Free energy of the three-state Potts ferromagnet on a three-dimensional net with coordination 7

The infinite net has sites A and B in each cell (x,y,z). The bonds are A–A(1,0,0), A–A(0,1,0), A–B, A–B(0,−1,0), A–B(0,0,−1), B–B(1,0,0), B–B(1,−1,0) and their translates, where a bare letter means cell 0. Each site has one of the colours a, b, c, and δᵢⱼ is 1 for equal colours and 0 otherwise. The Boltzmann weight has a factor (4/3)^δᵢⱼ for each bond. Z sums these weights on a box of N sites with free boundaries. Bound p = lim (ln Z)/N, which is −βf per site.

Bounds are rounded outwards (lower ones down, upper ones up). Gaps and percentages come from the printed numbers, unless stated otherwise.

The best product state found is uniform. By Gibbs–Bogoliubov, p is at least any state's entropy plus its mean log weight, here ln 3 + (7/6) ln(4/3), so p ≥ 1.4342.

Order the sites by z, then y, then x, then letter, and write the weight as a product of one factor W per site, which depends on that site and on a few earlier ones, its shield. Summing over the last site turns its W into a number R(shield), and so on backwards, so each site multiplies Z by between min R and max R. Moving a positive factor from some sites in one W to their translates in another leaves p unchanged, and can make R more even. Each site is numbered 0, and its shield 1, 2, … is the first k of its list, but always includes those before the semicolon, with which it interacts.
A: A(−1,0,0), B(0,−1,0), A(0,−1,0), B(0,0,−1); B(1,−1,0), B(−1,0,0), B(0,1,−1), A(1,−1,0), B(1,0,−1), B(2,−1,0)
B: A, B(−1,0,0), B(1,−1,0); B(2,−1,0), B(0,1,−1), B(1,1,−1), A(−1,0,0), B(−1,1,−1), B(0,2,−1), B(−1,2,−1)
Shield states are listed up to permuting the colours.

With nothing moved, only the sites that interact with site 0 matter.
A: W = (4/3)^(δ₀₁ + δ₀₂ + δ₀₃ + δ₀₄), so R(aaaa) = 256/81 + 2 = 418/81, R(aaab) = R(aaba) = R(abaa) = R(abbb) = 64/27 + 4/3 + 1 = 127/27, R(aabb) = R(abab) = R(abba) = 2×16/9 + 1 = 41/9, and otherwise R = 40/9.
B: W = (4/3)^(δ₀₁ + δ₀₂ + δ₀₃), so R(aaa) = 64/27 + 2 = 118/27, R(aab) = R(aba) = R(abb) = 16/9 + 4/3 + 1 = 37/9, R(abc) = 3×4/3 = 4.
Hence 40/9 × 4 ≤ e^(2p) ≤ 418/81 × 118/27, and 1.438 ≤ p ≤ 1.558.

At k = 4, move factors from 2,3 of B to 0,4 of B.
A: W = (4/3)^(δ₀₁ + δ₀₂ + δ₀₃ + δ₀₄), so R(aaaa) = 256/81 + 2 = 418/81, R(aaab) = R(aaba) = R(abaa) = R(abbb) = 64/27 + 4/3 + 1 = 127/27, R(aabb) = R(abab) = R(abba) = 2×16/9 + 1 = 41/9, and otherwise R = 40/9.
B: W = (4/3)^(δ₀₁ + δ₀₂ + δ₀₃) · (23/22)^(δ₀₄ − δ₂₃), so R(aaaa) = 64/27 + 2×22/23 = 2660/621, R(aaab) = 2623/621, R(aaba) = R(abaa) = 415/99, R(aabb) = R(abab) = 413/99, R(aabc) = R(abac) = 823/198, R(abba) = 826/207, R(abbb) = 830/207, R(abbc) = 88/69 + 352/207 + 1 = 823/207, R(abca) = R(abcb) = R(abcc) = 134/33.
Hence 40/9 × 823/207 ≤ e^(2p) ≤ 418/81 × 2660/621, and 1.435 ≤ p ≤ 1.548.

At k = 5, move factors from 1,2 of A to 0,5 of A; 2,3 of A to 0,1 of B; 2,4 of A to 0,5 of B; 1,3 of B to 0,5 of A and 2,3 of B to 0,4 of B.
A: W = (4/3)^(δ₀₁ + δ₀₂ + δ₀₃ + δ₀₄) · (28/27)^(δ₀₅ − δ₁₂ − δ₂₃ − δ₂₄) · (25/24)^δ₀₅. The 41 sums run from R(aabcb) = 1.714 + 1.389 + 1.286 = 4.389 to R(abaaa) = 2.561 + 1.333 + 1 = 4.894.
B: W = (4/3)^(δ₀₁ + δ₀₂ + δ₀₃) · (28/27)^(δ₀₁ + δ₀₅) · (24/25)^δ₁₃ · (27/26)^(δ₀₄ − δ₂₃). The 41 sums run from R(abbcc) = 1.3315 + 1.7119 + 1.0370 ≈ 4.080 to R(aabaa) = 1.9854 + 1.3333 + 1 ≈ 4.319.
Hence, rounding outwards, 4.388 × 4.080 ≤ e^(2p) ≤ 4.894 × 4.319, and 1.442 ≤ p ≤ 1.526.

Next, arbitrary moved factors are optimized for each side separately, the lower one by a local search. The upper bound is then the Markov entropy decomposition, which replaces the entropy per site by that of a site given its shield. The upper bound's optimization stalled at k = 9. Gaps are relative to Δ = p − 1.4342, the gain over uniformly random states, which is 0.0363 at the midpoint of the best bounds.
k | shield states | p ≥ | p ≤ | gap/Δ | time
3 | 19 | 1.438 | 1.538 | 275% | 0.09 s
4 | 28 | 1.443 | 1.521 | 215% | 0.09 s
5 | 82 | 1.447 | 1.520 | 201% | 0.1 s
6 | 244 | 1.453 | 1.506 | 146% | 0.2 s
7 | 730 | 1.456 | 1.492 | 99.2% | 0.3 s
8 | 2,188 | 1.459 | 1.488 | 80% | 0.9 s
9 | 6,562 | 1.463 | 1.488 | 69% | 3 s
10 | 19,684 | 1.464 | 1.477 | 36% | 14 s

The Bethe approximation, 1.4674, is not excluded by the bounds. At k = 6, the upper bound is 1.558 with nothing moved, no better with one-site factors, 1.508 with pairs and 1.506 with triples, as with all factors. Leaving one site that doesn't interact with site 0 out of a k = 6 shield raises the unrounded upper bound by these shares of Δ: for A, B(1,−1,0) 9.2%, B(−1,0,0) 5.0%; for B, B(2,−1,0) 15%, B(0,1,−1) 2.4%, B(1,1,−1) under 0.001%.

The local distribution that attains the k = 10 upper bound has, uncertified, ⟨δᵢⱼ⟩ = 0.435, against 0.333 in the product state. With the weight (4/3)^(δᵢⱼ) changed to w^(δᵢⱼ), w = 10/9 gives p ≤ 1.227 and w = 8/5 gives p ≤ 1.808. As p is convex in ln w, with slope (7/2)⟨δᵢⱼ⟩, chords to p ≥ 1.464 prove 0.37 ≤ ⟨δᵢⱼ⟩ ≤ 0.54, averaged over bonds.